Sturmian bounds for Be₂He₂H₄¹⁵⁺ as a piece of the triangular lattice

Nuclei 1–8, of charges 1, 4, 2, 1, 1, 2, 4, 1, are fixed in the xy plane at (0,1), (1,0), (1,2), (2,1), (2,3), (3,2), (3,4) and (4,3), with x in units of 0.25 and y in units of 0.25√3. An electron in ℝ³, at distances r₁, …, r₈ from them, has H = −½Δ − 1/r₁ − 4/r₂ − 2/r₃ − 1/r₄ − 1/r₅ − 2/r₆ − 4/r₇ − 1/r₈ in atomic units. We enclose its ground energy E.

Bounds are rounded outwards (lower ones down, upper ones up), and the ratios Mv/v up for E's lower bound and down for its upper one. Gaps and percentages of −E come from the printed bounds.

The point group C₂h makes the sites within {1,8}, {2,7}, {3,6} and {4,5} equivalent. The table gives the distances Rᵢⱼ, the potential of the other charges Zⱼ, and ⟨H⟩ (rounded up) in each nucleus's own 1s orbital. Distances, overlaps and matrices are shown rounded, but used unrounded.
site | to 1 | to 2 | to 3 | to 4 | to 5 | to 6 | to 7 | to 8 | Σ Zⱼ/Rᵢⱼ | 1s energy
1 | 0 | 0.5 | 0.5 | 0.5 | 1 | 0.866 | 1.5 | 1.32 | 20.7 | −12.0
2 | 0.5 | 0 | 0.866 | 0.5 | 1.32 | 1 | 1.80 | 1.5 | 12.0 | −19.7
3 | 0.5 | 0.866 | 0 | 0.5 | 0.5 | 0.5 | 1 | 0.866 | 19.8 | −18.3
4 | 0.5 | 0.5 | 0.5 | 0 | 0.866 | 0.5 | 1.32 | 1 | 23.2 | −12.5
Site 2 gives E ≤ −19.7, and merging all 16 units of charge gives E ≥ −128.

In the inner product of −½Δ + k²/2, k/rᵢ = Σₙ Pᵢₙ/n, where Pᵢₙ projects on the n² Sturmians of shell n about site i (hydrogen orbitals, all with exponent k). So H ≥ −k²/2 exactly when K = Σ ZᵢPᵢₙ/n is at most k (Birman–Schwinger). Past shell N, replacing 1/n by 1/(N+1) raises K and gives a lower bound on E, while replacing it by 0 gives an upper bound. As Σₙ Pᵢₙ = 1, either leaves a finite matrix.

For N = 1, K ≤ 8 + ½Σ ZᵢPᵢ₁, and that sum's nonzero eigenvalues are those of Mᵢⱼ = S(Rᵢⱼ)Zⱼ, with the overlap S(R) = (1+kR)e^(−kR). For a positive v, the top one lies between the least and greatest (Mv)ᵢ/vᵢ (Collatz–Wielandt). At k = 10.1, S(0.5) = 0.039, S(0.866) = 0.0015 and the rest are under 0.0005. Here are M, with its columns summed over equivalent sites, and a v:
M | 1,8 | 2,7 | 3,6 | 4,5 | v | Mv/v
1 | 1.000 | 0.155 | 0.081 | 0.039 | 1 | 1.276
2 | 0.039 | 4.000 | 0.004 | 0.039 | 1 | 4.082
3 | 0.040 | 0.008 | 2.078 | 0.078 | 1 | 2.204
4 | 0.039 | 0.155 | 0.155 | 1.002 | 1 | 1.352
So K ≤ 8 + 4.082/2 ≤ 10.1, and E ≥ −51.005.
For the upper bound, K ≥ Σ ZᵢPᵢ₁. At k = 4.6, S(0.5) = 0.331, S(0.866) = 0.093, S(1) = 0.056, S(1.32) = 0.016, S(1.5) = 0.0080 and S(1.80) = 0.0023. Here are M, with its columns summed over equivalent sites, and a v:
M | 1,8 | 2,7 | 3,6 | 4,5 | v | Mv/v
1 | 1.016 | 1.355 | 0.847 | 0.387 | 6 | 4.940
2 | 0.339 | 4.009 | 0.298 | 0.347 | 11 | 4.604
3 | 0.424 | 0.596 | 2.662 | 0.662 | 7 | 4.623
4 | 0.387 | 1.388 | 1.323 | 1.093 | 7 | 4.929
So K reaches 4.604 ≥ 4.6, and E ≤ −10.58.

More shells, with k tuned, give these bounds in interval arithmetic. Only functions invariant under C₂h are needed, as the ground state is positive.
N | functions | tail 16/(N+1) | lower | upper | gap/(−E) | time
1 | 4 | 8 | −50.1 | −10.7 | 176% | 20 ms
2 | 16 | 16/3 | −32.5 | −14.8 | 79% | 10 ms
3 | 40 | 4 | −26.2 | −18.1 | 36% | 20 ms
4 | 80 | 16/5 | −23.9 | −20.2 | 17% | 30 ms
6 | 224 | 16/7 | −22.72 | −21.97 | 3.3% | 60 ms
8 | 480 | 16/9 | −22.55 | −22.26 | 1.3% | 0.2 s
12 | 1456 | 16/13 | −22.469 | −22.387 | 0.37% | 2.0 s
13 | 1820 | 8/7 | −22.463 | −22.397 | 0.29% | 3.5 s
From N = 8 to 13 the gap falls like N^−3.0. The upper bound passes site 2's −19.7 by N = 4. An uncertified Ritz calculation in 434 Gaussians gives −22.437.

A cut only misprices the weight beyond it. Here, uncertified, are the N = 13 trial state's weights ⟨Pᵢₙ⟩ in percent, the Gaussians' ⟨1/rᵢ⟩ = −∂E/∂Zᵢ, and the same derivative of the N = 2 lower bound.
site | n=1 | 2 | 3 | 4 | 5 | 6 | n>6 | ⟨1/rᵢ⟩ | at N=2
1 | 9.0 | 24.4 | 26.0 | 18.3 | 10.5 | 4.9 | 6.9 | 1.58 | 2.72
2 | 12.4 | 12.2 | 16.9 | 19.9 | 16.5 | 9.8 | 12.3 | 1.50 | 5.15
3 | 24.9 | 34.2 | 22.8 | 9.7 | 3.9 | 1.6 | 2.9 | 2.20 | 2.60
4 | 19.3 | 31.6 | 25.4 | 10.8 | 5.8 | 2.7 | 4.4 | 2.00 | 2.72
So ⟨−½Δ⟩ ≈ −22.44 + 2×1.58 + 8×1.50 + 4×2.20 + 2×2.00 ≈ 5.5. Cutting only some sites from 8 shells to 2 drops the lower bound from −22.55 to −25.94 for {2,7} (15% of −E), −23.59 for {3,6} (4.6%), −23.10 for {1,8} (2.5%) and −22.94 for {4,5} (1.7%).

Taking one nucleus away, with the others fixed, releases its repulsion less the rise in E:
removed | N | new E | repulsion lost | net energy released
1 | 8 | [−21.22, −20.90] | [20.731, 20.732] | [19.16, 19.56]
2 | 8 | [−19.01, −18.79] | [47.803, 47.804] | [44.13, 44.42]
3 | 8 | [−19.15, −18.59] | [39.547, 39.548] | [35.67, 36.31]
4 | 8 | [−20.93, −20.55] | [23.178, 23.179] | [21.26, 21.72]
Losing nucleus 2 provably releases most among these.